Confining the equilibrium size of ³A₁′ in two electrons on four charges 2/3 (centred triangle)

Two electrons move in the continuum around fixed point charges: X(2), X(3) and X(4) form an equilateral triangle, at a distance R from X(1) at its centre. In atomic units Ĥ = h₁ + h₂ + 1/r₁₂ + C/R, with h = −∇²/2 − (2/3)/r_X(1) − (2/3)/r_X(2) − (2/3)/r_X(3) − (2/3)/r_X(4). Here C/R is the centres' exact repulsion, so C is 3·(4/9)/1 + 3·(4/9)/1.732 ≈ 2.103. The point group is D3h, with X(1) at (0, 0, 0)R, X(2) at (1.00, 0, 0)R, X(3) at (−0.50, 0.87, 0)R and X(4) at (−0.50, −0.87, 0)R. E(R) is the lowest level in ³A₁′ (totally symmetric). Where is its minimum, with the shape held fixed?

Bounds are rounded outwards (lower ones down, upper ones up), C is rounded down in the bound for small R, and each chord's constant term comes from its rounded slope. Gaps and percentages come from the printed numbers, and the gaps are rounded up.

At each size, h is replaced by certified lower bounds on its levels, and 1/r₁₂ by the smaller (Q r₁₂ Q)⁻¹ on a set Q of orbital pairs. That is Bazley's lower bound on E, and it also gives a ρ below the next level. A normalized ψ of K correlated Gaussians gives the upper bound λ, with residual r = (Ĥ − λ)ψ. For a shift c that makes Ĥ + c positive, (Ĥ − E)(Ĥ − ρ)/(Ĥ + c) ≥ 0. This weighted form of Temple's inequality puts E within the gap μ(ρ + c)/(ρ − λ) of λ, for a certified μ ≥ ⟨r|(Ĥ + c)⁻¹|r⟩, rounded up far enough to cover the rounding of λ. An uncertified scan with a small basis locates the well and guides the choice of sizes. At R = 5.7, where ρ = −0.387 and c = 1.762:

K | λ | weighted gap
8 | −0.4929 | 0.00388·1.375/0.1059 ≤ 0.0504
16 | −0.4945 | 0.000976·1.375/0.1075 ≤ 0.0125
32 | −0.49501 | 0.000155·1.375/0.10801 ≤ 0.00198
64 | −0.495076 | 1.76×10⁻⁵·1.375/0.108076 ≤ 0.000224
128 | −0.4950831 | 1.61×10⁻⁶·1.375/0.1080831 ≤ 0.0000205
256 | −0.49508366 | 2.46×10⁻⁷·1.375/0.10808366 ≤ 0.00000313

The well's lowest upper bound is U = −0.49508366, at R = 5.7. Other sizes, each with its own c, can do with fewer Gaussians where they lie well above that:

R | Bazley | ρ | K | λ | weighted gap | best lower bound L | seconds
2 | −0.3767 | −0.275 | 8 | −0.3717 | 0.00693·1.884/0.0967 ≤ 0.1351 | −0.3767 | 12
3.6 | −0.4739 | −0.371 | 64 | −0.469326 | 4.54×10⁻⁵·1.435/0.098326 ≤ 0.000663 | −0.469989 | 19
4.7 | −0.4942 | −0.372 | 64 | −0.490908 | 2.35×10⁻⁵·1.371/0.118908 ≤ 0.000271 | −0.491179 | 20
5.25 | −0.4975 | −0.390 | 128 | −0.4943898 | 2.54×10⁻⁶·1.36/0.1043898 ≤ 0.0000331 | −0.4944229 | 43
5.49 | −0.4980 | −0.388 | 256 | −0.49494900 | 3.32×10⁻⁷·1.359/0.10694900 ≤ 0.00000422 | −0.49495322 | 99
5.6 | −0.4979 | −0.388 | 256 | −0.49505639 | 2.79×10⁻⁷·1.367/0.10705639 ≤ 0.00000357 | −0.49505996 | 100
5.645 | −0.4977 | −0.388 | 256 | −0.49507653 | 3.06×10⁻⁷·1.37/0.10707653 ≤ 0.00000392 | −0.49508045 | 110
5.7 | −0.4977 | −0.387 | 256 | −0.49508366 | 2.46×10⁻⁷·1.375/0.10808366 ≤ 0.00000313 | −0.49508679 | 120
5.74 | −0.4978 | −0.387 | 256 | −0.49507724 | 2.74×10⁻⁷·1.377/0.10807724 ≤ 0.00000350 | −0.49508074 | 98
5.78 | −0.4977 | −0.386 | 256 | −0.49506153 | 2.51×10⁻⁷·1.381/0.10906153 ≤ 0.00000318 | −0.49506471 | 110
5.88 | −0.4975 | −0.386 | 256 | −0.49498378 | 3.14×10⁻⁷·1.367/0.10898378 ≤ 0.00000394 | −0.49498772 | 97
6.1 | −0.4970 | −0.384 | 128 | −0.4946413 | 1.30×10⁻⁶·1.382/0.1106413 ≤ 0.0000163 | −0.4946576 | 39
6.6 | −0.4953 | −0.380 | 64 | −0.493204 | 1.22×10⁻⁵·1.392/0.113204 ≤ 0.000151 | −0.493355 | 17
7.8 | −0.4900 | −0.374 | 64 | −0.4880487 | 7.70×10⁻⁶·1.447/0.1140487 ≤ 0.0000977 | −0.4881464 | 20
10.3 | −0.4807 | −0.345 | 32 | −0.477736 | 5.15×10⁻⁵·1.541/0.132736 ≤ 0.000598 | −0.478334 | 12
14.5 | −0.4689 | −0.331 | 8 | −0.4662 | 0.00283·1.594/0.1352 ≤ 0.0334 | −0.4689 | 30

Scaling lengths by R turns R²Ĥ into a kinetic energy plus R times a fixed potential, so R²E is concave and lies above its chords. Between sizes a and b, R²(E − U) is therefore at least its own chord less |U|(R − a)(b − R). Give each size with L > U the reach w = R√((L − U)/|U|), rounded down. By Cauchy–Schwarz, E stays above U between two sizes whose reaches add up to more than the step between them:

R | L − U | w | w + next w, against the step
2 | 0.11838366 | 0.977 | 1.787 > 1.6
3.6 | 0.02509466 | 0.81 | 1.227 > 1.1
4.7 | 0.00390466 | 0.417 | 0.608 > 0.55
5.25 | 0.00066076 | 0.191 | 0.2801 > 0.24
5.49 | 0.00013044 | 0.0891 | 0.1278 > 0.11
5.6 | 0.00002370 | 0.0387 | 0.053 > 0.045
5.645 | 0.00000321 | 0.0143 | —
5.7 | −0.00000313 | no reach | —
5.74 | 0.00000292 | 0.0139 | 0.0496 > 0.04
5.78 | 0.00001895 | 0.0357 | 0.1175 > 0.1
5.88 | 0.00009594 | 0.0818 | 0.2598 > 0.22
6.1 | 0.00042606 | 0.178 | 0.567 > 0.5
6.6 | 0.00172866 | 0.389 | 1.312 > 1.2
7.8 | 0.00693726 | 0.923 | 2.813 > 2.5
10.3 | 0.01674966 | 1.89 | 5.22 > 4.2
14.5 | 0.02618366 | 3.33 | —

For small R, uniting the centres and dropping the electrons' repulsion (1s 2s, charge 8/3) gives E ≥ −40/9 + 2.1031/R, which is at least 0.81 up to R = 0.4. Its reach there is 0.649, and 1.626 > 1.6 joins it to R = 2. Over R ≤ 14.5, then, E is lowest between R = 5.645 and 5.74 (±0.83%), which proves a local minimum. The chords there, rounded down to R²E ≥ 15.95109783 − 5.62043292R and 16.16984468 − 5.65880956R, keep E above −0.4950955 and −0.4950902, so that minimum is in [−0.4950955, −0.49508366]. Reaching R = 14.5 from there costs at least 0.02618366. The minimum is between 0.05063921 and 0.0506511 below separated centres with one 1s electron on a charge 2/3 and one 1s electron on another charge 2/3 (−2/9 − 2/9 = −4/9), a depth known to ±0.012%. Other ways of breaking up, or of changing shape, may lie lower. Bazley's bounds alone first exceed U at R = 4.7 and 7.8, going outwards.